First hole band in a continuum model of MoTe₂/WSe₂ at 1°

Take a moiré period of 4.9 nm and a mass of 0.6 mₑ, rounded so that a wave p = (h, j), in reciprocal vectors 60° apart, costs 139|p|² = 139(h² + hj + j²) meV. Summing over g = (1, 0), (−1, 1), (0, −1), and with illustrative couplings, one valley's holes see −16 Σ cos(g·r + 15°). K is (1/3, 1/3). With bands E₁(k) ≤ E₂(k) ≤ …, bound the first one's width W and the gap Δ = min E₂ − max E₁.

Bounds not marked as approximate are rounded outwards (lower ones down, upper ones up), scaled squared distances up and margins down. Percentages and bounds on W and Δ come from the printed numbers.

The potential is at least −46.4, so H ≥ 139|p|² − 46.4. Using that on the waves beyond a cutoff, in the Schur complement, gives a lower matrix to set against Ritz's. At Γ and ±K, combine each wave with its turns by 120°, which takes (1, 0) to (−1, 1), and by 240°, weighted by 1, ωᵐ and ω²ᵐ, with ω = exp(2πi/3). H conserves this rotation index m, and the waves with |p|² ≤ 1/3 give these small matrices:

k | m | diagonal entry | lowest level ≤ | with more waves
Γ | 0 | 0 | 0 | [−3.0, −2.9]
Γ | 1 | – | – | [130.2, 130.3]
Γ | 2 | – | – | [130.2, 130.3]
K | 0 | 139/3 − 16 cos 15° ≈ 30.88 | 30.9 | [28.8, 28.9]
K | 1 | 139/3 − 16 cos 135° ≈ 57.65 | 57.7 | [56.1, 56.2]
K | 2 | 139/3 − 16 cos 255° ≈ 50.47 | 50.5 | [49.8, 49.9]

Time reversal gives −K the levels of K, with m = 1 and 2 exchanged. In the whole zone |k| ≤ 1/√3, and one lower matrix serves for all levels below 126 if the omitted waves lie higher:

waves | omitted waves at least | upper − lower for E₁ and E₂ at the corners
13 | 139(√4 − 1/√3)² − 46.4 ≈ 235 | up to about 0.69
19 | 139(√7 − 1/√3)² − 46.4 ≈ 548 | up to about 0.0022

The symmetry k → −k, the rotations and a mirror with complex conjugation leave 1/12 of the zone, a triangle with corners Γ = (0, 0), M = (1/2, 0) and K = (1/3, 1/3). Cut it into cells, and let μ ≤ E₁ be the lower matrix's least eigenvalue. For any point c, μ − 139|k − c|² is concave in k, so its least value at the corners bounds the whole cell. With rounded entries, four triangles give E₁ ≥ −3.1:

corners | μ there | c | 139 × squared distance to c | least difference
Γ, (1/4, 0), (1/12, 1/12) | −3.0, 5.2, −0.3 | (0.01, 0) | 0.1, 8.1, 2.6 | −3.1
(1/12, 1/12), (1/4, 0), (1/6, 1/6) | −0.3, 5.2, 7.8 | (1/12, 1/12) | 0, 2.9, 2.9 | −0.3
(1/6, 1/6), M, K | 7.8, 22.9, 28.8 | (1/6, 1/6) | 0, 11.6, 11.6 | 7.8
(1/4, 0), M, (1/6, 1/6) | 5.2, 22.9, 7.8 | (0.25, 0.01) | 0.1, 8.4, 2.6 | 5.1

From above, freeze each cell's lowest state at its centre. Its energy is convex in k, so the corners prove E₁ ≤ 35.1:

corners | frozen state's energy there
Γ, M, (1/6, 1/6) | −2.1, 30.0, 8.0
(1/6, 1/6), (1/3, 1/12), (1/4, 1/4) | 8.2, 15.7, 20.8
(1/4, 1/4), (1/3, 1/12), K | 20.7, 16.9, 35.1
(1/3, 1/12), M, K | 18.4, 24.8, 34.2

E₂ is bounded from below like E₁, after adding to the lower matrix a large multiple of the projector on the centre's lowest state, which has rank one. Conversely, E₁ ≤ −2.9747 at Γ, E₁ ≥ 28.8244 at K and E₂ ≤ 41.4003 at M, so Δ ≤ 12.5759 and W ≥ 31.7991. The slack is the distance to that, as a share of it. Now bisect the worst cell repeatedly, each half keeping its parent's bound if that is better. Here the corner values and distances aren't rounded.

triangles, at most | min E₁ ≥ | max E₁ ≤ | min E₂ ≥ | W ≤ | slack | time
4 | −3.0 | 35.1 | 36.5 | 38.1 | 20% | 65 ms
16 | −2.99 | 29.11 | 41.23 | 32.10 | 0.95% | 0.2 s
64 | −2.9823 | 28.8260 | 41.3991 | 31.8083 | 0.029% | 0.9 s

So 31.7991 ≤ W ≤ 31.8083 and 12.5731 ≤ Δ ≤ 12.5759 meV. The band is isolated, with Δ/W ≥ 0.39, and has m = 0, 0 and 0 at Γ, K and −K.

As the amplitude varies from its 16 meV, these are the lowest state's m and the least margin by which it lies below the next:

amplitude | Γ | K | −K
2 | 0, by 137 | 0, by 2.4 | 0, by 2.4
6 | 0, by 133 | 0, by 7.5 | 0, by 7.5
20 | 0, by 126 | 0, by 26 | 0, by 26
60 | 0, by 142 | 0, by 86 | 0, by 86